XY ring of four spins with a mode that reaches one spin

With Pauli matrices X, Y, Z, and no cut-off on the quanta, whose energy is the unit,
H = h + a†a + gV(a + a†), g = 1,
h = 0.5(Z₁ + Z₂ + Z₃ + Z₄) − 0.5(X₁X₂ + Y₁Y₂ + X₁X₄ + Y₁Y₄ + X₂X₃ + Y₂Y₃ + X₃X₄ + Y₃Y₄),
V = Z₁.
Enclose the lowest energy E.

Bounds, which may include a small safety margin, are rounded outwards (lower ones down, upper ones up). Gaps come from the printed numbers.

h has the lowest level −3.000. With |A|² = A†A, dropping |a + gV|² leaves h − V² ≥ −4.000, where
V² = 1.
The bound ignores the commutators
C = [h, V] = −i(X₁Y₂ − Y₁X₂ + X₁Y₄ − Y₁X₄),
D = [V, C] = 2(X₁X₂ + Y₁Y₂ + X₁X₄ + Y₁Y₄),
C†C = 4 − 2(Z₁Z₂ + Z₁Z₄ − X₂X₄ − Y₂Y₄).

Eigenstates have ⟨[H, Va]⟩ = ⟨(C − V)a − gV²⟩ = 0. Adding cg times this and its adjoint turns the square into |a + g(1 − c)V − gcC|², and leaves h − g²[(1 + c²)V² − c(1 − c)D + c²C†C]. Its lowest level, a lower bound on E for any c, is at least −3.837 at c = 0.05, −3.742 at 0.1, −3.709 at 0.15, −3.732 at 0.2 and −3.809 at 0.25 (near the best of eleven values tried, 10 ms in all). For c = 0.15 the operator is
h − 1.0225V² + 0.1275D − 0.0225C†C = −1.1125 + 0.5(Z₁ + Z₂ + Z₃ + Z₄) − 0.245(X₁X₂ + Y₁Y₂ + X₁X₄ + Y₁Y₄) + 0.045(Z₁Z₂ + Z₁Z₄ − X₂X₄ − Y₂Y₄) − 0.5(X₂X₃ + Y₂Y₃ + X₃X₄ + Y₃Y₄).

The adiabatic bound works with the coordinate q = (a + a†)/2 instead. The zero-point energy of an oscillator of frequency κ gives a†a ≥ (1 − κ²)q² − (1 − κ)/2, and what is left can be minimized at each q. The lowest level of h + 2qV is concave in q, so it lies above its chords, and its slope is at most 2 in size. At q = −1.2, −1, …, 1.2 it is at least −4.2, −3.864, −3.55, −3.269, −3.04, −2.884, −3.001, −3.243, −3.545, −3.881, −4.237, −4.604, −4.98. With κ = 0.25 the worst piece is −2.769 − 1.835q + 0.9375q² − 0.375, at q ≈ 0.979, so E ≥ −4.042. A finer and wider grid gives −4.042 at κ = 0.25, and a coherent state at q = 0.9 gives E ≤ −3.608.

Ritz gives −3.393 with 1 quantum, −3.554 with 2, −3.6395 with 4 and −3.6462679 with 8. From below, E ≥ x if every 16×16 pivot Fₙ = h + n − x − (n + 1)g²VFₙ₊₁⁻¹V is positive, where a completed square shows Fₙ ≥ n/2 for large n. With that and Ritz at 19 quanta, E is in [−3.6462717, −3.6462716] (50 ms). Relative to the shift from h's level (≈ 0.646) the gaps are 55% (square), 9.7% (commutator) and 61% (adiabatic).

uncertified means | h | D | C†C
lowest level at c = 0 | −3.00 | 4.00 | 6.00
at c = 0.15 | −2.92 | 2.72 | 5.06
Ritz state, with ⟨a†a⟩ ≈ 0.77 | −2.79 | 1.97 | 4.85

As g varies, with the lower bounds on the left:
g | square | commutator (c) | adiabatic (κ) | E | coherent state
0.25 | −3.063 | −3.041 (0.2) | −3.151 (0.85) | [−3.030, −3.029] | −3.016
0.5 | −3.250 | −3.165 (0.2) | −3.358 (0.65) | [−3.128, −3.127] | −3.085
0.75 | −3.563 | −3.381 (0.15) | −3.644 (0.4) | [−3.320, −3.319] | −3.265
1 | −4.000 | −3.709 (0.15) | −4.042 (0.25) | [−3.647, −3.646] | −3.608
1.5 | −5.250 | −4.809 (0.1) | −5.236 (0.1) | [−4.775, −4.774] | −4.762
2 | −7.000 | −6.508 (0.05) | −6.958 (0.05) | [−6.477, −6.476] | −6.472